Anticommutation bounds for Ising bonds with mixed axes on an 11-site fragment of the body-centred cubic lattice

With Pauli matrices X, Y, Z on 11 sites, H is the sum of
3XᵢXⱼ on i–j = 1–2, 1–3, 2–4, 2–5, 3–5, 3–6, 3–7, 5–9
ZᵢZⱼ on i–j = 4–8, 5–8, 6–9, 7–9, 8–10, 8–11, 9–10, 9–11
Bound its lowest eigenvalue E₀.

Bounds, including those on the stars' eigenvalues, are rounded outwards (lower ones down, upper ones up). Percentages come from the printed bounds.

The 16 terms alone give E₀ ≥ −8×3 − 8×1 = −32. If strings P anticommute in pairs, (Σ cP)² = Σ c². Split H into such groups, and add up their minima:
  3X₂X₄ + Z₄Z₈ ≥ −√10
  3X₂X₅ + Z₅Z₈ ≥ −√10
  3X₃X₆ + Z₆Z₉ ≥ −√10
  3X₃X₇ + Z₇Z₉ ≥ −√10
  3X₅X₉ + Z₉Z₁₁ ≥ −√10
  the 6 terms left, one by one, ≥ −12
So E₀ ≥ −3×3 − 5×√10 − 3×1 ≥ −27.812.

Halving some terms between two groups does better:
  3X₂X₄ + Z₄Z₈ ≥ −√10
  3X₂X₅ + 0.5Z₅Z₈ ≥ −√9.25
  3X₃X₅ + 0.5Z₅Z₈ ≥ −√9.25
  3X₃X₆ + Z₆Z₉ ≥ −√10
  3X₃X₇ + Z₇Z₉ ≥ −√10
  1.5X₅X₉ + Z₉Z₁₀ ≥ −√3.25
  1.5X₅X₉ + Z₉Z₁₁ ≥ −√3.25
  the 4 terms left, one by one, ≥ −8
So E₀ ≥ −2×3 − 3×√10 − 2×√9.25 − 2×√3.25 − 2×1 ≥ −27.176.

Or split H into stars, each with half of each of one site's bonds. Their lowest eigenvalues are at least −3 for {1}, −4.5 for {2}, −6 for {3}, −1.582 for {4,6,7}, −4.528 for {5}, −2 for {8}, −2.501 for {9} and −1 for {10,11}, so E₀ ≥ −29.275.

From above, take a stabilizer state with X₁X₂ = X₁X₃ = X₂X₄ = X₂X₅ = X₃X₆ = X₃X₇ = X₅X₉ = Z₈Z₁₀ = Z₈Z₁₁ = −1. Then X₃X₅ = X₁X₂·X₁X₃·X₂X₅ = −1. The other 6 terms average 0, as each anticommutes with one of these (Z₄Z₈ with X₂X₄, Z₅Z₈ with X₂X₅, Z₆Z₉ with X₃X₆, Z₇Z₉ with X₃X₇, Z₉Z₁₀ with X₅X₉, Z₉Z₁₁ with X₅X₉). So E₀ ≤ −8×3 − 2×1 = −26.

A Lanczos vector on 2048 states certifies E₀ ≤ −27.03753. Relative to that upper bound, the groups are 0.51% off, the stars 8.3% and the stabilizer state 3.8%. A moment bound minimizes ⟨H⟩ requiring only ⟨O†O⟩ ≥ 0, for O in the span of 1 and:
  the 33 single Paulis (46 moments after symmetry): no gain over −32
  the 16 terms, knowing only which anticommute (Lovász): E₀ ≥ −27.176, 0.51% off
  the terms, with their true products (73 moments): E₀ ≥ −27.176, 0.51% off
  + all strings on a site or bond (162 moments, 0.1 s): E₀ ≥ −27.0398, 0.0084% off
  + products of touching terms (369 moments, 0.2 s): E₀ ≥ −27.0376, <0.001% off
  + products of any two terms (769 moments, 0.9 s): E₀ ≥ −27.0376, <0.001% off

Uncertified means of each type of term:
term | Lovász | last relaxation | a ground state
XX | −0.956 | −0.959 | −0.959
ZZ | −0.528 | −0.504 | −0.504